Proving the ground-state spin of a ligand-bridged pair of spin-1 ions, with a hole as the crystal field varies

The cluster has five orbitals and five electrons, with model parameters in eV:
- ions A and B: orbitals d₁ and d₂ at ε = −5.4; U = 5, J = 0.8
- ligand L: orbital p at ε = 0; no interaction
Each atom has Σ εᵢnᵢ + U Σ nᵢ↑nᵢ↓, plus Kanamori's (U − 5J/2)nᵢnⱼ − 2J Sᵢ·Sⱼ + J(c†ᵢ↑c†ᵢ↓cⱼ↓cⱼ↑ + h.c.) for each pair of its orbitals. The hopping −t Σσ (c†ᵢσ cⱼσ + h.c.) has t = 0.8 for A(d₁)–L(p) and B(d₁)–L(p).

Let H(λ) be this Hamiltonian with λ eV added to the levels of A(d₂) and B(d₂). E(S) is the finite model's lowest energy with five electrons and total spin S. Which spin is lowest at each point of 1.5 ≤ λ ≤ 4?

Lower bounds are rounded down (after a tiny safety margin that can shift even round values), intervals where the spin is proved are rounded inwards, and those that contain a crossing outwards. Percentages come from the printed intervals.

Values on a grid prove nothing in between, but each E is a minimum of functions linear in λ, and so is concave. It therefore lies above the chord through any two lower bounds, between their points, and below the straight line ⟨H(λ)⟩ of any one trial state, whose slope is that state's occupation of the raised orbitals. The lower bounds below come from verified Cholesky factorizations (the numbers of multiplets are 75 for S = 1/2 and 24 for S = 3/2; 0.06 s in all), and the lines from the lowest state at each point, rounded upwards.

λ | E(1/2) ≥ | line above E(1/2) | E(3/2) ≥ | line above E(3/2) | other spins ≥
1.5 | −14.1966 | −17.1965 + 2.0001λ | −14.3419 | −17.3418 + 2.0001λ | −13.4001
2 | −13.1966 | −17.1965 + 2.0001λ | −13.3419 | −17.3418 + 2.0001λ | −12.4001
2.2 | −12.9805 | −15.2694 + 1.0405λ | −12.9419 | −17.3418 + 2.0001λ | −12.0001
4 | −12.6715 | −12.7899 + 0.0297λ | −10.7302 | −14.7704 + 1.0101λ | −8.4001

The lines above E(1/2) from λ = 2.2 and 4 meet at λ ≈ 2.45301, at a height of −12.7170. The nearest rival chord, under E(3/2), is at −12.6310 there and clears both ends too, so S = 1/2 on that whole interval. Between λ = 2 and 2.2, the chord under E(1/2) minus the line −17.3418 + 2.0001λ above E(3/2) goes from 0.1450 to −0.03892, which gives S = 3/2 from 2 up to 2.1576. Between λ = 2.2 and 2, the chord under E(3/2) minus the line −15.2694 + 1.0405λ above E(1/2) goes from 0.0384 to −0.1535, which gives S = 1/2 from 2.2 down to 2.1600. The points were chosen one at a time, each near the middle of a long stretch that was still open. Using every interval's chords and the lines from its two ends, they decide this much:

point added | proved | share of the range left open
1.5 and 4 | S = 3/2 on (1.5, 1.6); S = 1/2 on (2.63, 4) | 41%
2 | S = 3/2 on (1.5, 2.08); S = 1/2 on (2.48, 4) | 16%
2.2 | S = 3/2 on (1.5, 2.1576); S = 1/2 on (2.16, 4) | 0.096%

The quartet and the doublet cross somewhere in 2.1576 ≤ λ ≤ 2.1600. At λ = 2.2 their lines' slopes are 2.0001 and 1.0405, so raising λ favours the doublet.